A Delsarte–Yudin test of the axes through an eigenspace embedding of the Sylvester graph as a ground state of 1/(r² + 1)² on ℝP⁸

N = 36 undirected axes in ℝ⁹ act as classical particles. Two at an angle θ have the distance r = sin θ. The energy E sums 1/(r² + 1)² over all 630 pairs, and E₀ is its minimum. The candidate is the axes through the vertices of the Sylvester graph, which is distance-regular with intersection array {5, 4, 2; 1, 1, 4}, projected on the eigenspace −3 of its adjacency matrix and normalized.

Bounds are rounded outwards (lower ones down, upper ones up). Unlike other decimals, differences from a bound (also as percentages) use its printed value.

A vertex has 5, 20, 10 others at graph distances 1, 2, 3. The eigenvalue equation for the inner products t_i at distance i reads 5t₁ = −3, 1 + 4t₂ = −3t₁, t₁ + 2t₂ + 2t₃ = −3t₂, so they are −3/5, 1/5, −1/5. Their squares sum to 4 over all vertices, which confirms the dimension 36/4 = 9. For axes these inner products are squared.

With t = cos²θ, a pair has f(t) = 1/(2 − t)². The zonal polynomials of ℝP⁸ are P₁ = (9t − 1)/8, P₂ = (143t² − 66t + 3)/80, P₃ = (221t³ − 195t² + 39t − 1)/64, … Decimals are calculated from unrounded values, and then rounded.
t | partners n | f | P₁ | P₂ | P₃
1/25 | 30 | 625/2401 | −2/25 | 23/3125 | 64/15625
9/25 | 5 | 625/1681 | 7/25 | −87/3125 | −469/15625
So E/N = ½ Σ n f = 4.83413. The candidate's structure factors S_k = 1 + Σ n P_k are S₁ = 0, S₂ = 676/625, S₃ = 608/625, so it's a 1-design. Any configuration's S_k are sums of squares, and for h = Σ c_k P_k,
2E/N = 36c₀ − h(1) + Σ n (f − h) + Σ_(k≥1) c_k S_k.
A bound needs h ≤ f and c₁, c₂, … ≥ 0.

Interpolating f at its own 1/25, 1/25, 9/25, 9/25 gives Newton coefficients 625/2401, 31250/117649, 0.258747, 0.216787, and h = 0.285395 + 0.335054 P₁ + 0.198402 P₂ + 0.0627799 P₃. It proves E₀/N ≥ 4.6962, and misses the candidate by (c₂S₂ + c₃S₃)/2 ≈ 0.138.

With S₁ = 0 the 35 partners have the mean t = 3/35, so Jensen's inequality suggests a tangent there. At t = 3/35, f = 1225/4489 and f′ = 85750/300763, so the tangent is h = 0.28013 + 0.25343 P₁. The slack f − h = (1225/300763)(t − 3/35)²(207 − 70t)/(2 − t)² is nonnegative on [0, 1). Hence E₀/N ≥ (36c₀ − h(1))/2 ≈ (36 × 0.28013 − 160475/300763)/2, and
4.7755 ≤ E₀/N ≤ 4.8342.

These bounds differ by 0.0587, which is 36% of the 0.163 saved over random positions. Of the slack, 11.6% comes from t = 1/25 and 88.4% from t = 9/25. The candidate is not a ground state: numerical descent reaches a verified E/N ≤ 4.7798, which is below the candidate's E/N by 0.0543, or 93% of the gap. So 4.7755 ≤ E₀/N ≤ 4.7798.